Local-energy lower bounds in the ³Pᵉ sector of (p̄, p̄, ⁴He)

Particles 1 and 2 are antiprotons of mass 1, and 3 is a ⁴He nucleus of mass 3.973, idealized as nonrelativistic point charges in continuous space. With ħ, e and the antiproton's mass set to 1,
H = p₁²/2 + p₂²/2 + p₃²/7.946 − 2/r₁ − 2/r₂ + 1/r₁₂,
where r₁ and r₂ are measured from particle 3 and p₃ = −p₁ − p₂.
The ³Pᵉ sector has L = 1, even parity and antisymmetry in the positions of 1 and 2. It has no s orbitals, so its continuum starts at E∞ = −0.39945706…, the 2p energy of (p̄, ⁴He), whose reduced mass is about 0.7989. Bound the bottom E₁ of its spectrum from below without knowing any higher level, with gaps relative to the binding energy B = E∞ − E₁.

Bounds and the final range are rounded outwards (lower ends down, upper ends up). Gaps come from the printed numbers.

Barta's inequality. Every function of the sector with L_z = 1 is A times a function of r₁, r₂, r₁₂, with wⱼ = xⱼ + iyⱼ and A = w₁z₂ − z₁w₂. Take φ = N exp(−S) with N = A, which needn't be normalizable. Writing ψ = φf gives ⟨H⟩ = ∫ |φ|² Σᵢ|∇ᵢf|²/(2mᵢ) + ⟨Hφ/φ⟩, so E₁ is at least the infimum of the local energy Hφ/φ = V + Σᵢ(ΔᵢS − |∇ᵢS|² + 2∇ᵢS·∇ᵢN/N)/(2mᵢ), as the kinetic energy annihilates N. The poles of the potential V cancel if S's slope in each distance is exactly that pair's reduced mass times its attraction, divided by 1 plus the order of N's zero where that pair meets, here (3973/4973) × 2/2 and −0.5 × 1/2. That gives S₀ ≈ 0.798914r₁ + 0.798914r₂ − 0.25r₁₂ and, with θᵢ the angle at particle i,
Hφ/φ ≈ −0.8614 + 0.1997 cos θ₁ + 0.1997 cos θ₂ − 0.1607 cos θ₃.
This is least on a straight line, since a stationary triangle would need all three cosines' coefficients to share a strict sign. With particle 1, 2 or 3 in the middle it is −1.0221, −1.0221 or −0.3013, so E₁ ≥ −1.023. Dropping the repulsion and p₃² gives −1, which is better. From above, 154 Hylleraas terms give E₁ ≤ −0.564251, which sets the scale B ≈ 0.1648.

Cubic corrections. Take S = S₀ + P/(ℓ² + r₁² + r₂²) with ℓ = 6, where the cubic P leaves those slopes unchanged wherever two particles meet. Hφ/φ is concave in P, so the best P solves a convex problem. Its terms were dropped one at a time, always the one least missed on a sample of triangles. The table admits them in the reverse order, and gives the best bound so far:
term added | E₁ ≥ | gap/B
r₁₂² | −1.023 | 2.8
(r₁ + r₂)(r₁r₂ − r₁₂²) | −0.869 | 1.8
(r₁³ + r₂³) | −0.732 | 1.0
r₁₂³ | −0.731 | 1.0
[r₁r₂(r₁ + r₂ − r₁₂) + r₁₂(r₁² + r₂²)/2] | −0.665 | 0.61
(r₁² + r₂²) | −0.6462 | 0.50
With all the terms, ℓ = 1 gives −0.676, ℓ = 3 gives −0.6524, ℓ = 10 gives −0.667 and ℓ = 30 gives −0.804.

Certificates. Clearing denominators turns Hφ/φ − E into a polynomial of degree 11, and its Bernstein coefficients are checked to be nonnegative on boxes of size and shape that cover all triangles, however large. With P's coefficients rounded, which can cost a little,
P = 1.3r₁₂² − 0.13(r₁ + r₂)(r₁r₂ − r₁₂²) proves E₁ ≥ −0.873;
P = 1.36r₁₂² − 0.199(r₁³ + r₂³) − 0.0659(r₁ + r₂)(r₁r₂ − r₁₂²) proves E₁ ≥ −0.733;
P = 0.93(r₁² + r₂²) + r₁₂² − 0.42(r₁³ + r₂³) − 0.16r₁₂³ − 0.26(r₁ + r₂)(r₁r₂ − r₁₂²) + 0.29[r₁r₂(r₁ + r₂ − r₁₂) + r₁₂(r₁² + r₂²)/2] proves E₁ ≥ −0.6486. On a few triangles, the local energy of S₀ compares as follows with that for the last P, whose three parts use the unrounded slopes:
r₁, r₂, r₁₂ | Hφ/φ for S₀ | S's three slopes | V | terms linear in S | quadratic term | Hφ/φ
2, 4, 2 | −1.022 | 0.790, 0.622, −0.0911 | −1.000 | 1.188 | −0.781 | −0.593
2, 4, 6 | −0.301 | 0.833, 0.682, 3.57e-4 | −1.333 | 1.414 | −0.583 | −0.502
2, 10, 12 | −0.301 | 0.866, 0.397, 0.0289 | −1.11667 | 1.18653 | −0.51847 | −0.44861
4, 6, 8 | −0.509 | 0.725, 0.533, 0.0620 | −0.7083 | 0.6281 | −0.5463 | −0.6265
6, 8, 10 | −0.582 | 0.655, 0.477, 0.0837 | −0.483 | 0.392 | −0.483 | −0.574
12, 16, 20 | −0.582 | 0.642, 0.428, 0.0746 | −0.2417 | 0.1798 | −0.4325 | −0.4944

What holds the cubic bound down at ℓ = 6. The dual optimum (uncertified) is a distribution over the triangles where Hφ/φ is least, here with r₁ ≤ r₂. Each row merges nearby triangles and shows the heaviest:
weight | r₁, r₂, r₁₂
64% | 3.99, 4.00, 6.45
21% | 1.61, 1.94, 0.33 (flat)
13% | infinitely large, as ≈ 0 : 1.00 : 1.00 (flat)
2% | ≈ 0, 3.54, 3.54 (flat)
< 1% | all others

Higher degrees. Take S = S₀ + P/(ℓ² + r₁² + r₂²)ⁿ, with P of degree 2n + 1 and ℓ from a coarse scan:
n | coefficients | ℓ | E₁ ≥ | gap/B | seconds
1 | 6 | 6 | −0.6462 | 0.50 | 0.9
2 | 23 | 4 | −0.575 | 0.065 | 3
3 | 55 | 4 | −0.56579 | 0.0093 | 10
4 | 106 | 4 | −0.56449 | 0.0015 | 100
So −0.56449 ≤ E₁ ≤ −0.564251. The binding energy lies between 0.164793 and 0.165033.